Gap of a frustration-free condensate with 4 modes

N bosons with annihilators a, b, c, d have the Hamiltonian H/N, where H = 2B₁†B₁ + 2B₂†B₂ + B₃†B₃ + B₄†B₄ + 2B₅†B₅ + 2B₆†B₆ + 2B₇†B₇ and
B₁ = 2ab − d²
B₂ = ac − 4b²
B₃ = ac − c²
B₄ = ad − 2bd
B₅ = ad − c²
B₆ = 2bc − c²
B₇ = c² − d²
Bound the least nonzero level Δ as N → ∞.

All bounds are rounded outwards (lower ones down, upper ones up). The percentage width comes from the printed bounds.

H is a sum of positive terms hᵢⱼ, one for each pair of particles. On monomials in the creation operators it acts by differentiation, and is an integer matrix. Two particles: H = [[8,0,0,0,0,0,0,−8], [0,3,0,−16,0,0,−2,0], [0,0,3,0,0,−2,−4,0], [0,−8,0,64,0,0,0,0], [0,0,0,0,8,0,−8,0], [0,0,−2,0,0,4,0,0], [0,−1,−2,0,−4,0,14,−4], [−4,0,0,0,0,0,−4,8]] on ab,ac,ad,b²,bc,bd,c²,d²; and H = 0 on any other pair. So a pair term has norm at most 66.032.

Upper bounds. A condensate φ on which every B vanishes has zero energy. Move one boson to an eigenvector of the weighted sum of ∇B∇Bᵀ/|φ|². That state is an eigenstate of H/N up to an error of order 1/√N, so each nonzero eigenvalue x is at least Δ. For example, by amplitudes a:b:c:d,
1:0:0:0 has [[0,0,0,0], [0,8,0,0], [0,0,3,0], [0,0,0,3]], x(x − 3)²(x − 8) = 0, so Δ ≤ 3.
2:1:2:2 has [[32,−24,−12,−8], [−24,208,−48,−32], [−12,−48,84,−48], [−8,−32,−48,72]]/13, x(169x³ − 5148x² + 43728x − 94848) = 0, so Δ ≤ 3.336.

Lower bounds. H² sums products of pair terms that coincide (≥ 0), share one particle (T) or are disjoint (R ≥ 0). If T + tR ≥ κH for n particles and some fixed t, averaging over the n-subsets of N particles gives T + tR(n − 3)/(N − 3) ≥ κH(N − 2)/(n − 2). For large N the left side is at most H², so Δ ≥ κ/(n − 2).

Lower bounds on Δ as n grows. Knabe's version uses only the n-particle gap ε and the pair term's norm, and the other columns are κ/(n − 2):
n | largest matrix | gap ε of H ≥ | Knabe (ε − 66.032)/(n − 2) | t = 0 | t = 1 | t = 100 | seconds
3 | 19 | 2.103 | none | fails (≈ −11) | fails (≈ −11) | fails (≈ −11) | 0.02
4 | 34 | 4.039 | none | fails (≈ −7.5) | fails (≈ −6.7) | fails (≈ −1.0) | 0.03
5 | 55 | 6.164 | none | fails (≈ −6.1) | fails (≈ −5.0) | 1.07 | 0.04
7 | 119 | 10.82 | none | fails (≈ −4.4) | fails (≈ −3.0) | 2.40 | 0.06
10 | 285 | 18.86 | none | fails (≈ −3.0) | fails (≈ −1.4) | 2.85 | 0.3

So 2.85 ≤ Δ ≤ 3, a width of 5.0% of the upper bound. A worst state (uncertified) at n = 10, t = 100 has mean composition 88:<1:11:1%, against 100:0:0:0% for the best condensate above.